Ising dimerized zigzag chain, with J₁, J₂, J₃ and h

Each cell of an infinite dimerized zigzag chain has spins a and b, each ±1. A prime marks a spin of the previous cell. The energy is the sum over cells of w = J₁ab + J₂ab′ + J₃(aa′ + bb′) − h(a + b). Bound the least energy per cell, E₀, over all sequences, for (J₁, J₂, J₃, h) = (−5, −1, 4, 5), (1, 1, 3, 4) and (5, 2, 5, 11).

Write a cell (a, b) as U = ++, X = +−, Y = −+ or D = −−. A sequence is a walk v → v′ on 4 states, the last cell, and w(x) is the cost of appending x. For any function u, u(v′) − u(v) telescopes, so E₀ ≥ min [w + u(v′) − u(v)] over all steps. Any cycle's mean cost is an upper bound, and the best u reaches the minimum mean cycle.

For (−5, −1, 4, 5), no step is cheaper than appending U to D, so E₀ ≥ −5 + 1 − 8 − 10 = −22. Howard's policy iteration chooses one step p from each state, at first the cheapest. It keeps the best cycle, reroutes the states that miss it, and solves u(v) = w − (cycle mean) + u(v′) along p. The next round takes the steps of least w + u(v′). The table gives each round's p, after rerouting, and its u.

v | w(U) | w(X) | w(Y) | w(D) | p₁ | u₁ | p₂ | u₂
U | −8 | 4 | 6 | −2 | U | 0 | D | 0
X | −14 | 14 | −4 | 4 | U | −6 | U | −2
Y | −16 | −4 | 14 | 6 | U | −8 | U | −4
D | −22 | 6 | 4 | 12 | U | −14 | U | −10

Gaps are relative to the full range of the energy per cell, from the minimum to the maximum mean cycle, 26.
Round 1: repeating (U) gives E₀ ≤ −8. The worst step, U → D, gives E₀ ≥ −2 − 14 = −16, a gap of 31%.
Round 2: repeating (DU) gives E₀ ≤ −12. Take u = u₂. Then no excess Δ = w + u(v′) − u(v) + 12 is negative:

v | u | Δ(U) | Δ(X) | Δ(Y) | Δ(D)
U | 0 | 4 | 14 | 14 | 0
X | −2 | 0 | 26 | 6 | 8
Y | −4 | 0 | 10 | 26 | 12
D | −10 | 0 | 26 | 22 | 24

Δ vanishes along D → U → D, which repeats (UD), so E₀ = J₁ − J₂ − 2J₃ = −12. No other cycle ties. A cheapest fault, …(UD) UUD (UD)…, pays 4 on U → U. Now vary h ≥ 0 alone. As E₀ is concave, certificates at the crossings and limits (not shown) prove the whole table.

a ground state | E₀ | range
(UD) | −12 | 0 ≤ h ≤ 7
(U) | 2 − 2h | h ≥ 7

For (1, 1, 3, 4), no step is cheaper than appending U to D, so E₀ ≥ 1 − 1 − 6 − 8 = −14.

v | w(U) | w(X) | w(Y) | w(D) | p₁ | u₁ | p₂ | u₂
U | 0 | 0 | −2 | 2 | Y | 0 | D | 0
X | −8 | 4 | −6 | 10 | U | −4 | U | −2
Y | −6 | −6 | 4 | 8 | U | −2 | X | −2
D | −14 | −2 | 0 | 16 | U | −10 | U | −8

Gaps are relative to the full range, 22.
Round 1: repeating (YU) gives E₀ ≤ −4. A worst step, U → D, gives E₀ ≥ 2 − 10 = −8, a gap of 18%.
Round 2: repeating (DU) gives E₀ ≤ −6. Take u = u₂. Then no excess Δ = w + u(v′) − u(v) + 6 is negative:

v | u | Δ(U) | Δ(X) | Δ(Y) | Δ(D)
U | 0 | 6 | 4 | 2 | 0
X | −2 | 0 | 10 | 0 | 10
Y | −2 | 2 | 0 | 10 | 8
D | −8 | 0 | 10 | 12 | 22

Δ vanishes along D → U → D, which repeats (UD), so E₀ = J₁ − J₂ − 2J₃ = −6. The only other such cycle, (XY), shares no state with it, so there is no residual entropy. Now vary h ≥ 0 alone.

a ground state | E₀ | range
(UD) | −6 | 0 ≤ h ≤ 5
(UYX) | (−8 − 2h)/3 | 5 ≤ h ≤ 8
(U) | 8 − 2h | h ≥ 8

For (5, 2, 5, 11), no step is cheaper than appending U to D, so E₀ ≥ 5 − 2 − 10 − 22 = −29.

v | w(U) | w(X) | w(Y) | w(D) | p₁ | u₁ | p₂ | u₂
U | −5 | −3 | −7 | 15 | Y | 0 | Y | 0
X | −19 | 3 | −13 | 29 | U | −8 | U | −6
Y | −15 | −13 | 3 | 25 | U | −4 | X | −6
D | −29 | −7 | −3 | 39 | U | −18 | U | −16

Gaps are relative to the full range, 52.
Round 1: repeating (YU) gives E₀ ≤ −11. The worst step, Y → X, gives E₀ ≥ −13 − 8 + 4 = −17, a gap of 12%.
Round 2: repeating (YXU) gives E₀ ≤ −13. Take u = u₂. Then no excess Δ = w + u(v′) − u(v) + 13 is negative:

v | u | Δ(U) | Δ(X) | Δ(Y) | Δ(D)
U | 0 | 8 | 4 | 0 | 12
X | −6 | 0 | 16 | 0 | 32
Y | −6 | 4 | 0 | 16 | 28
D | −16 | 0 | 16 | 20 | 52

Δ vanishes along Y → X → Y, which repeats (XY), so E₀ = J₂ − J₁ − 2J₃ = −13. Other cycles, such as (UYX), have no excess either. In all, 4 steps on 3 states lie on such cycles. The largest eigenvalue of their adjacency matrix is the root 1.3247 of x³ − x − 1, whose logarithm, 0.281, is the residual entropy per cell. Now vary h ≥ 0 alone.

a ground state | E₀ | range
(XY) | −13 | 0 ≤ h ≤ 11
(UYX) | (−17 − 2h)/3 | 11 ≤ h ≤ 17
(U) | 17 − 2h | h ≥ 17